Three qubits on a triangle with XY exchange, and one mode with longitudinal coupling

With Pauli matrices X, Y, Z and an untruncated oscillator a, in units of a's quantum,
H = 0.5(Z₁ + Z₂ + Z₃) + 0.25(X₁X₂ + Y₁Y₂ + X₁X₃ + Y₁Y₃ + X₂X₃ + Y₂Y₃) + a†a + (Z₁ − Z₂ + Z₃)(a + a†).
Bound the ground energy E from below, by sums of squares and by constraints on the ground state's moments.

Bounds are rounded outwards (lower ones down, upper ones up). Gaps and percentages come from the printed numbers.

H is real and commutes with Z₁Z₂Z₃ and the relabelling (3 → 1, 1 → 3). A Ritz state with up to 40 quanta gives E ≤ −9.52096758, which is S ≈ 8.02 below the uncoupled level at −1.500. Dropping the square A†A with A = Z₁ − Z₂ + Z₃ + a leaves −3 + 0.5(Z₁ + Z₂ + Z₃) + 0.25(X₁X₂ + Y₁Y₂ + X₁X₃ + Y₁Y₃ + X₂X₃ + Y₂Y₃) + 2(Z₁Z₂ − Z₁Z₃ + Z₂Z₃), so E ≥ −9.5585, a gap of 0.0047 S.

Any other squares A†A may be dropped too, if what remains acts on the qubits alone. Letting A combine a, a† and qubit operators of the same symmetry gives −9.52190, closing 98% of that gap. Further terms in A, the best pair first, with the runners-up in brackets:
Z₁Z₃a and Z₁Z₃a†: −9.52096787, 99.999% closed (in their place, the pair with Z₂a would reach about −9.52096787 and that with (i(X₁Y₂a + Y₂X₃a)) −9.52189396).

Allowing every A that is linear in the oscillator is the same as minimizing ⟨H⟩ over moments of degree 2 with all ⟨A†A⟩ ≥ 0, and gives −9.52096761. An eigenstate also has ⟨[H, O]⟩ = 0.
A ground state has ⟨O†[H, O]⟩ ≥ 0 as well, since O cannot lower its energy. One case limits the fourth moment:
O = a²: ⟨2(Z₁a†²a − Z₂a†²a + Z₃a†²a) + 2a†²a²⟩ ≤ 0.

In the table O runs over the products whose commutator fits the degree, and ⟨Oᵢ†[H, Oⱼ]⟩ is a positive matrix. A row keeps the bound from a subset of its constraints if that came out higher.
constraints | moments | lower bound | gap/S | time
degree 2: squares | 67 | −9.52096761* | 3.7e-9 | 20 ms
and [H, O] | 67 | −9.52096759* | 1.2e-9 | 20 ms
and O†[H, O] | 67 | −9.52096759* | 1.2e-9 | 90 ms
degree 4: squares alone | 161 | −9.52096761* | 3.7e-9 | 70 ms
and O†[H, O] for O = a² | 161 | −9.52096759* | 1.2e-9 | 0.1 s
and [H, O] | 161 | −9.52096759* | 1.2e-9 | 90 ms
and O†[H, O] | 161 | −9.52096759* | 1.2e-9 | 1 s
*Proved, but the solver was too inaccurate to tell whether these constraints give more.
Squares of degree 4 alone gain nothing, as their quartic terms cannot cancel. The solver's residuals are bounded with the ground state's ‖aᵏψ‖ ≤ 3ᵏ, which follows from taking those powers for O. Maximizing ⟨H⟩ under the last row's constraints gives E ≤ −8.51 with no trial state.

With ⟨H⟩ held below the Ritz bound, the sixth row encloses these moments of the equal mixture of ground states:
moment | first row's optimum (uncertified) | proved
⟨Z₁⟩ | −0.999 | [−0.9991, −0.9990]
⟨Z₂⟩ | 0.998 | [0.9981, 0.9982]
⟨X₁X₂⟩ | −0.042 | [−0.0420, −0.0419]
⟨Y₁Y₂⟩ | −0.042 | [−0.0420, −0.0419]
⟨X₁X₃⟩ | 0.001 | [0.0009, 0.0010]
⟨Y₁Y₃⟩ | 0.001 | [0.0009, 0.0010]
⟨Z₁a⟩ | −2.994 | [−2.9939, −2.9938]
⟨Z₂a⟩ | 2.991 | [2.9912, 2.9913]
⟨a²⟩ | 8.979 | [8.9789, 8.9790]